Weighted cluster bounds for the t–J model on the breathing kagome lattice at n = 1/3

Spin-½ electrons move on an infinite two-dimensional lattice with sites A, B and C in each cell, and the operators c are projected so that no site is doubly occupied. Each cell's bonds, with the far end's cell offset in brackets, are of two types:
  α (up triangles): A–B, A–C, B–C, with t = −1, J = 0.4
  β (down triangles): B–A(1,0), C–A(0,1), B–C(1,−1), with t = −0.3, J = 0.04
Each site has four bonds.

  H = Σ_bonds [−t T_ij + J(S_i·S_j − (1/4) n_i n_j)],

with T_ij = Σ_σ (c†_iσ c_jσ + h.c.), n_i = n_i↑ + n_i↓ and S_i the spin at i. There are n = 1/3 electrons per site, or 1 per cell, and e is the ground-state energy per site. How well do clusters of 2 to 10 sites bound e from below?

Bounds are rounded outwards (lower ones down, upper ones up), and a tiny safety margin can shift even round values. Unless stated otherwise, gaps and percentages come from the printed numbers.

Single bonds. Sharing each site's terms equally among its bonds writes H − μ Σ n_i, with μ = −1.2, as a sum of two-site operators h.
  α, 3 per cell: h = T_12 + 0.4 S_1·S_2 − 0.1 n_1 n_2 + 0.3(n_1 + n_2). With N = 0 to 2 electrons the lowest levels are 0, −0.7 and 0.2.
  β, 3 per cell: h = 0.3 T_12 + 0.04 S_1·S_2 − 0.01 n_1 n_2 + 0.3(n_1 + n_2). The levels are 0, 0 and 0.56.
A cell has ⟨Σ n_i⟩ = 1, so e ≥ [3 × (−0.7) + 3 × (0) − 1.2]/3 = −1.1000.

Upper bounds come from trial states. Uncorrelated sites, filled at random, have energy −11/900. A Fermi sea with one fixed spin direction on each site (a net spin of 0.17 per site) gives e ≤ −0.433310. Separate strips holding 5/6 of the bonds, in matrix-product states of bond dimension 50, give e ≤ −0.414457. A gap is the distance from a lower bound to −0.433310, relative to the energy −11/900 + 0.433310 ≈ 0.421088 gained over the uncorrelated sites.

Anderson's clusters. Averaging a ground state over the lattice's symmetries keeps its energy and gives equivalent terms equal means. All sites are equivalent. So if a cluster operator h has the same total coefficient, for each type of term, as one cell of H − μ Σ n_i, then 3e − μ = ⟨h⟩, which is at least the lowest level λ of h over all sectors of particle number and Sᶻ. Each bound has its own best μ, and a cluster's means refer to a mixture of the lowest states of h with the right density. The table gives the lower bound on e when each total is shared equally, and when the shares are optimized. Sites are named by position, so B10 is site B of cell (1,0).
row | sites | shape | bonds | largest sector | equal weights | optimized | gap | seconds
(a) | A01 B01 C10 | path | 1α 1β | 6 | −1.044031 | −0.866667 | 103% | <0.1
(b) | A00 B00 C00 A01 | triangle, one dangling site | 3α 1β | 12 | −0.580036 | −0.533334 | 24% | <0.1
(c) | A00 B00 C00 A01 B01 | triangle, two dangling sites | 4α 1β | 30 | −0.624021 | −0.533334 | 24% | 0.1
(d) | A01 B01 C01 C10 A11 | two triangles | 3α 3β | 30 | −0.584790 | −0.433334 | 0.0057% | <0.1
(e) | A00 B00 C00 A01 B01 C01 | two triangles | 6α 1β | 90 | −0.564996 | −0.533334 | 24% | <0.1
(f) | A01 B01 C01 A10 C10 A11 | two triangles, one dangling site | 4α 3β | 90 | −0.562176 | −0.433334 | 0.0057% | 0.1
(g) | A01 B01 C01 A10 B10 C10 A11 | three triangles | 6α 3β | 210 | −0.468912 | −0.433334 | 0.0057% | 0.2
(h) | A00 B00 C00 A01 B01 C01 A10 C10 | two triangles, 6-ring | 7α 3β | 560 | −0.545798 | −0.519936 | 21% | 0.5
(i) | A01 B01 C01 A10 B10 C10 A11 B11 | three triangles, one dangling site | 7α 3β | 560 | −0.515027 | −0.433334 | 0.0057% | 0.5
(j) | A00 B00 C00 A01 B01 C01 A10 B10 C10 | three triangles, 6-ring | 9α 3β | 1680 | −0.537851 | −0.519936 | 21% | 1
(k) | A01 B01 C01 A10 B10 C10 A11 B11 C11 | four triangles | 9α 3β | 1680 | −0.478594 | −0.433334 | 0.0057% | 0.8
(l) | A01 B01 C01 A02 B02 C02 C10 A11 B11 C11 | four triangles, 6-ring | 9α 5β | 4200 | −0.490938 | −0.433334 | 0.0057% | 8
(m) | A01 B01 C01 A02 B02 C10 A11 B11 C11 A12 | four triangles, 6-ring | 7α 7β | 4200 | −0.543704 | −0.433334 | 0.0057% | 20
With equal weights (c), (d), (h), (i), (j), (k), (l) and (m) each lose to some smaller cluster. Optimized, (d) with 5 sites beats every equal-weight row.

Number the sites as listed, from 1. Row (a) has bonds α 12, β 23. Its optimized weights, at μ = −1.45, round to
  h = 3 T_12 + 0.9 T_23 + 1.2 S_1·S_2 + 0.12 S_2·S_3 − 0.3 n_1 n_2 − 0.03 n_2 n_3 + 1.85 n_1 + 2.75 n_2 − 0.25 n_3.
With 0, 1, 2, … electrons the lowest levels are about 0.00, −1.150, −1.137, 3.12. The proved minimum gives e ≥ [−1.150001 − 1.45]/3 = −0.866667.

Row (b) has bonds α 12 13 23, β 34. Its optimized weights, at μ = −1.6, round to
  h = T_12 + 2(T_13 + T_23)/2 + 0.9 T_34 + 0.4 S_1·S_2 + 0.8(S_1·S_3 + S_2·S_3)/2 + 0.12 S_3·S_4 − 0.1 n_1 n_2 − 0.2(n_1 n_3 + n_2 n_3)/2 − 0.03 n_3 n_4 + 2(n_1 + n_2)/2 + 1.9 n_3 + 0.9 n_4.
The levels are about 0.000, 0.000, 0.000, 1.19, 4.08. The proved minimum gives e ≥ [−0.000001 − 1.6]/3 ≥ −0.533334.

Row (d) has bonds α 12 13 23, β 24 25 45. In its certificate, at μ = −1.3, h is the sum over rows of the coefficient times the average of the operators.
operators | equal share | mean at equal shares (uncertified) | optimized coefficient, rounded
T_ij on α bonds, total 3:
  T_12, T_23 | 2/3 | −0.62 | 2
  T_13 | 1/3 | −0.37 | 1
T_ij on β bonds, total 0.9:
  T_24, T_25 | 2/3 | −0.28 | 0.6
  T_45 | 1/3 | 0.06 | 0.3
S_i·S_j on α bonds, total 1.2:
  S_1·S_2, S_2·S_3 | 2/3 | 0.05 | 0.8
  S_1·S_3 | 1/3 | 0.05 | 0.4
n_i n_j on α bonds, total −0.3:
  n_1 n_2, n_2 n_3 | 2/3 | 0.21 | −0.2
  n_1 n_3 | 1/3 | 0.20 | −0.1
S_i·S_j on β bonds, total 0.12:
  S_2·S_4, S_2·S_5 | 2/3 | 0.00 | 0.08
  S_4·S_5 | 1/3 | 0.00 | 0.04
n_i n_j on β bonds, total −0.03:
  n_2 n_4, n_2 n_5 | 2/3 | 0.00 | −0.02
  n_4 n_5 | 1/3 | 0.00 | −0.01
n_i, total 3.9:
  n_1, n_3 | 2/5 | 0.48 | 2
  n_2 | 1/5 | 0.64 | 1.3
  n_4, n_5 | 2/5 | 0.03 | 0.6
The levels are about 0.000, 0.000, 0.000, 0.000, 0.72, 3.24. The proved minimum gives e ≥ [−0.000001 − 1.3]/3 ≥ −0.433334. Equal weights let ⟨n_2⟩ exceed ⟨n_4⟩ by 0.61, and the optimum brings both to about 0.33.

Reweighting (d) gains 0.151456, or 99.98% of its gap at equal weights. By the unrounded bounds of separate runs, reweighting only n_i gives over 99% of that gain, only T_ij gives 19%, only S_i·S_j gives under 1% and only n_i n_j gives under 1%. Reweighting all but n_i gives 19%, all but T_ij gives over 99%, all but S_i·S_j gives over 99% and all but n_i n_j gives over 99%.

Result: −0.433334 ≤ e ≤ −0.433310, a gap of 0.0057%. The lower bound comes from row (d), as worked above.